Positive kernels for the spin-½ chain with Ising couplings 2/(r(r + 1)) and short-range XX bonds

Each site n ∈ ℤ has a spin Sₙ of length ½ (ħ = 1), and

H = Σₙ Σᵣ J(r) SᶻₙSᶻₙ₊ᵣ + Σₙ [2 (SˣₙSˣₙ₊₁ + SʸₙSʸₙ₊₁)],

with J(r) = 2/(r(r + 1)) for every r ≥ 1. Bound the ground-state energy per site, e, with no cut-off on the range.

Bounds are rounded outwards (lower ones down, upper ones up), and each term of a lower bound, such as the self-energy, is rounded down. Gaps and percentages come from the printed numbers.

For a block of ℓ adjacent spins with total spin T, let Q(ℓ) = (Tᶻ)² ≥ 0. Summed over positions, it holds each pair at distance r < ℓ with weight 2(ℓ − r), and each (Sᶻₙ)² with weight ℓ. Since J = 1, 1/3, 1/6, 1/10, 1/15, 1/21, … is convex, the numbers a(ℓ) = [J(ℓ − 1) − 2J(ℓ) + J(ℓ + 1)]/2 are positive: a(4) = 1/60, a(5) = 1/140, a(6) = 1/280, a(7) = 1/504, …. Per site, the sum of a(ℓ)Q(ℓ) over ℓ ≥ 4 is ½G(0) (Sᶻₙ)² + Σᵣ G(r) SᶻₙSᶻₙ₊ᵣ, where G equals J for r ≥ 3 and continues inwards along a straight line, G(2) = 7/30, G(1) = 3/10 and G(0) = 11/30. G is called a positive kernel because this operator is nonnegative. Odd blocks have half-integer spin and Q ≥ 1/4, so it is even at least (1/4)[a(5) + a(7) + …] ≥ 0.0026.

Taking that operator out of H leaves J − G = 7/10 at r = 1 and 1/10 at r = 2, the short-range terms, and the self-energy −(11/60) (Sᶻₙ)² = −11/240. Apart from that constant, this is the sum of the translates of

K = (7/20) (Sᶻ₁Sᶻ₂ + Sᶻ₂Sᶻ₃) + (1/10) Sᶻ₁Sᶻ₃ + Sˣ₁Sˣ₂ + Sʸ₁Sʸ₂ + Sˣ₂Sˣ₃ + Sʸ₂Sʸ₃,

and so at least K's lowest level per site. The sectors of K begin at −(7 + 5√129)/80 ≈ −0.7974 for total Sᶻ = ±½ (3 states) and 0.2 for ±3/2 (1). So e ≥ −0.7974 − 0.0459 + 0.0026 = −0.8407.

A matrix-product state of bond dimension 24, with blocks of over 49 spins bounded piecewise by Cauchy–Schwarz, gives e ≤ −0.746. It has ⟨Q(4)⟩ = 0.32, ⟨Q(5)⟩ = 0.35, ⟨Q(6)⟩ = 0.35, ⟨Q(7)⟩ = 0.37 and ⟨Q(12)⟩ = 0.41. Its Σ a(ℓ)[⟨Q(ℓ)⟩ − min Q(ℓ)] over 4 ≤ ℓ ≤ 49 is 0.0088, which is 9% of the gap from −0.746 down to −0.8407.

Using only blocks with ℓ ≥ 6 gives G(0), …, G(4) ≈ 0.1619, 0.1429, 0.1238, 0.1048, 0.0857, so J − G ≈ 0.8571, 0.2095, 0.0619, 0.0143. Sharing each remaining term unevenly among its copies on five spins gives

K = 0.1 Sᶻ₁Sᶻ₂ + 0.32855 Sᶻ₂Sᶻ₃ + 0.32855 Sᶻ₃Sᶻ₄ + 0.1 Sᶻ₄Sᶻ₅ + 0.2095 Sᶻ₂Sᶻ₄ + 0.03095 Sᶻ₁Sᶻ₄ + 0.03095 Sᶻ₂Sᶻ₅ + 0.0143 Sᶻ₁Sᶻ₅ + 0.4 (Sˣ₁Sˣ₂ + Sʸ₁Sʸ₂) + 0.6 (Sˣ₂Sˣ₃ + Sʸ₂Sʸ₃) + 0.6 (Sˣ₃Sˣ₄ + Sʸ₃Sʸ₄) + 0.4 (Sˣ₄Sˣ₅ + Sʸ₄Sʸ₅).

The sectors of K begin at −0.76882 for total Sᶻ = ±½, −0.499 for ±3/2 and 0.2857 for ±5/2. So e ≥ −0.7689 − 0.0203 (self-energy) + 0.0009 (odd blocks) − 0.0001 (rounding of the couplings) = −0.7884.

Below, couplings that fit in a cluster are bounded by minimizing over density matrices with equal left and right marginals. The longer ones are each set to their least value, −0.25 J(r), or absorbed in a kernel that equals J at those distances. It is the straight line, or an optimized one that may hold any squares of weighted sums of 25 adjacent spins and reweight the odd blocks. A gap is the distance to −0.746 as a fraction of |e| ≈ 0.746.

spins | ΣJ beyond the cluster | bond by bond | gap | straight line | gap | optimized | gap | its time
3 | 0.67 | −1.00001 | 34% | −0.8406 | 13% | −0.840 | 13% | 0.08 s
4 | 0.50 | −0.981 | 32% | −0.8406 | 13% | −0.840 | 13% | 0.09 s
5 | 0.40 | −0.886 | 19% | −0.788 | 5.6% | −0.787 | 5.5% | 0.1 s
6 | 0.33 | −0.878 | 18% | −0.788 | 5.6% | −0.787 | 5.5% | 0.1 s
7 | 0.29 | −0.8401 | 13% | −0.770 | 3.2% | −0.769 | 3.1% | 0.3 s
8 | 0.25 | −0.836 | 12% | −0.770 | 3.2% | −0.769 | 3.1% | 2 s

Altogether −0.769 ≤ e ≤ −0.746. The lower bound comes from the table's optimized entry for seven spins, by a separate certificate that is not printed. On eight spins the optimized kernel leaves a gap of 0.023, 3.9 times smaller than the 0.090 from bounding far bonds one by one. The kernels there, and the uncertified means of SᶻₙSᶻₙ₊ᵣ, are:

r | J | straight-line G | optimized G | mean with the optimized G | in the trial state
0 | – | 0.072 | 0.078 | – | –
1 | 1.0 | 0.067 | 0.074 | −0.121 | −0.117
2 | 0.33 | 0.061 | 0.071 | 0.017 | 0.015
3 | 0.17 | 0.056 | 0.065 | −0.026 | −0.018
4 | 0.10 | 0.050 | 0.057 | 0.011 | 0.007
5 | 0.067 | 0.044 | 0.050 | −0.026 | −0.008
6 | 0.048 | 0.039 | 0.042 | 0.017 | 0.004
7 | 0.036 | 0.033 | 0.035 | −0.121 | −0.005